An electron and a repulsive charge in a spherical cavity with a harmonic potential: hypervirial bounds

In effective atomic units, H = −½∇² + 1/r + 0.005r² acts in the 3D continuum region r < 6, with ψ = 0 at r = 6. Use moments of the density to locate E, the lowest level with ℓ = 0, and its force on the wall at r = R = 6, meaning −∂E/∂R at fixed potential. Levels are counted within that sector.

Bounds, including intermediate ones, are rounded outwards (lower ones down, upper ones up), and the e at which the search starts is rounded down. Gaps come from the printed numbers.

With r = 6x and e = 72E, u = r × (radial function) obeys −u″ + Qu = eu, where Q = 12/x + (324/25)x². Let ∫u² dx = 1 and w = u′(1)². For g(0) = 0, the commutator with g∂ + ∂g gives ⟨Dg⟩ = g(1)w, where Dg = ½g‴ + 2(e − Q)g′ − Q′g. So
  g = x: w = 2e − 12⟨1/x⟩ − (1296/25)⟨x²⟩
  g = x²: w = 4e⟨x⟩ − 36 − (1944/25)⟨x³⟩
  g = x³: w = 6e⟨x²⟩ + 3 − 60⟨x⟩ − (2592/25)⟨x⁴⟩
  g = x⁴: w = 8e⟨x³⟩ + 12⟨x⟩ − 84⟨x²⟩ − (648/5)⟨x⁵⟩
  g = x⁵: w = 10e⟨x⁴⟩ + 30⟨x²⟩ − 108⟨x³⟩ − (3888/25)⟨x⁶⟩
  g = x⁶: w = 12e⟨x⁵⟩ + 60⟨x³⟩ − 132⟨x⁴⟩ − (4536/25)⟨x⁷⟩
  g = x⁷: w = 14e⟨x⁶⟩ + 105⟨x⁴⟩ − 156⟨x⁵⟩ − (5184/25)⟨x⁸⟩
  g = x⁸: w = 16e⟨x⁷⟩ + 168⟨x⁵⟩ − 180⟨x⁶⟩ − (5832/25)⟨x⁹⟩
If Dg > 0 inside and g(1) ≤ 0, the two sides have opposite signs, so no level has that e. Dg is linear in e, so checking two energies excludes all between. The windows below are placed knowing the levels, from local-energy bounds.

Since 1/r + 0.005r² ≥ 0.322, and the lowest level without it is at least 0.137, E ≥ 0.4590. The search therefore starts at e = 33.

g = −3x² + 20x³ − 92x⁴ + 173x⁵ − 137x⁶ + 39x⁷ has g(1) = 0 and
  x·Dg = e(−12x² + 120x³ − 736x⁴ + 1730x⁵ − 1644x⁶ + 546x⁷) + 168x − 2304x² + 12918x³ − (666768/25)x⁴ + (100527/5)x⁵ + (29196/5)x⁶ − (672624/25)x⁷ + (621432/25)x⁸ − (202176/25)x⁹.
At e = 33 that is 168x − 2700x² + 16878x³ − (1273968/25)x⁴ + (385977/5)x⁵ − (242064/5)x⁶ − (222174/25)x⁷ + (621432/25)x⁸ − (202176/25)x⁹, which stays above 0.67x on 0 < x < 1, coming closest near x = 0.82.
At e = 34 that is 168x − 2712x² + 16998x³ − (1292368/25)x⁴ + (394627/5)x⁵ − (250284/5)x⁶ − (208524/25)x⁷ + (621432/25)x⁸ − (202176/25)x⁹, which stays above 0.24x on 0 < x < 1, coming closest near x = 0.53.
This excludes 33 ≤ e ≤ 34.

g = −x² + 4x³ − 28x⁴ + 127x⁶ − 160x⁷ + 58x⁸ has g(1) = 0 and
  x·Dg = e(−4x² + 24x³ − 224x⁴ + 1524x⁶ − 2240x⁷ + 928x⁸) + 48x − 576x² + 2352x³ + (192444/25)x⁴ − (849468/25)x⁵ + (191664/5)x⁶ − 10440x⁷ − (576072/25)x⁸ + (165888/5)x⁹ − (338256/25)x¹⁰.
At e = 34 that is 48x − 712x² + 3168x³ + (2044/25)x⁴ − (849468/25)x⁵ + (450744/5)x⁶ − 86600x⁷ + (212728/25)x⁸ + (165888/5)x⁹ − (338256/25)x¹⁰, which stays above 0.61x on 0 < x < 1, coming closest near x = 0.76.
At e = 35 that is 48x − 716x² + 3192x³ − (3556/25)x⁴ − (849468/25)x⁵ + (458364/5)x⁶ − 88840x⁷ + (235928/25)x⁸ + (165888/5)x⁹ − (338256/25)x¹⁰, which stays above 0.1x on 0 < x < 1, coming closest near x = 0.50.
This excludes 34 ≤ e ≤ 35.

g = −2x² + 10x³ − 127x⁴ + 519x⁵ − 859x⁶ + 630x⁷ − 171x⁸ has g(1) = 0 and
  x·Dg = e(−8x² + 60x³ − 1016x⁴ + 5190x⁵ − 10308x⁶ + 8820x⁷ − 2736x⁸) + 102x − 2124x² + 26238x³ − (2685912/25)x⁴ + (892506/5)x⁵ − (552744/5)x⁶ − (1248372/25)x⁷ + (3896424/25)x⁸ − (653184/5)x⁹ + (997272/25)x¹⁰.
At e = 49 that is 102x − 2516x² + 29178x³ − (3930512/25)x⁴ + (2164056/5)x⁵ − (3078204/5)x⁶ + (9556128/25)x⁷ + (544824/25)x⁸ − (653184/5)x⁹ + (997272/25)x¹⁰, which stays above 2.9x on 0 < x < 1, coming closest near x = 0.70.
At e = 56 that is 102x − 2572x² + 29598x³ − (4108312/25)x⁴ + (2345706/5)x⁵ − (3438984/5)x⁶ + (11099628/25)x⁷ + (66024/25)x⁸ − (653184/5)x⁹ + (997272/25)x¹⁰, which stays above 0.71x on 0 < x < 1, coming closest near x = 0.34.
This excludes 49 ≤ e ≤ 56.

Local-energy bounds show that the lowest level is the only one between e = 35 and 49, with the next Δ ≈ 37.9 higher. For each degree of g, linear programs extend chains of excluded windows inwards from those two values until the steps become small, each aimed part of the way to the known level and checked exactly. On what is left, any g with g(1) = 1 puts w between the extremes of Dg.
degree | new windows | e ≥ | e ≤ | gap/Δ | w ≥ | w ≤ | seconds
4 | 0 | 35 | 49 | 0.37 | 2 | 56 | 0.04
6 | 0 | 35 | 49 | 0.37 | 10 | 55 | 0.08
8 | 8 | 35.4 | 40.4 | 0.13 | 20 | 39 | 0.2
10 | 13 | 37.2 | 39.5 | 0.061 | 27.4 | 37.1 | 0.3
12 | 17 | 38.64 | 39.39 | 0.020 | 33.5 | 37.1 | 0.5
14 | 16 | 38.88 | 39.38 | 0.013 | 34.6 | 37.1 | 0.7
16 | 9 | 39.04 | 39.38 | 0.0090 | 35.4 | 37.1 | 0.4
The best of these give 0.5422 ≤ E ≤ 0.5470, and the force w/(2R³) = w/432 lies between 0.0819 and 0.0859.

The eigenfunction has e ≈ 39.37, ⟨1/x⟩ ≈ 1.899, ⟨x⟩ ≈ 0.5831 and ⟨x²⟩ ≈ 0.3656 (uncertified), so the first relation reads w ≈ 78.74 − 22.79 − 18.95 ≈ 37.0.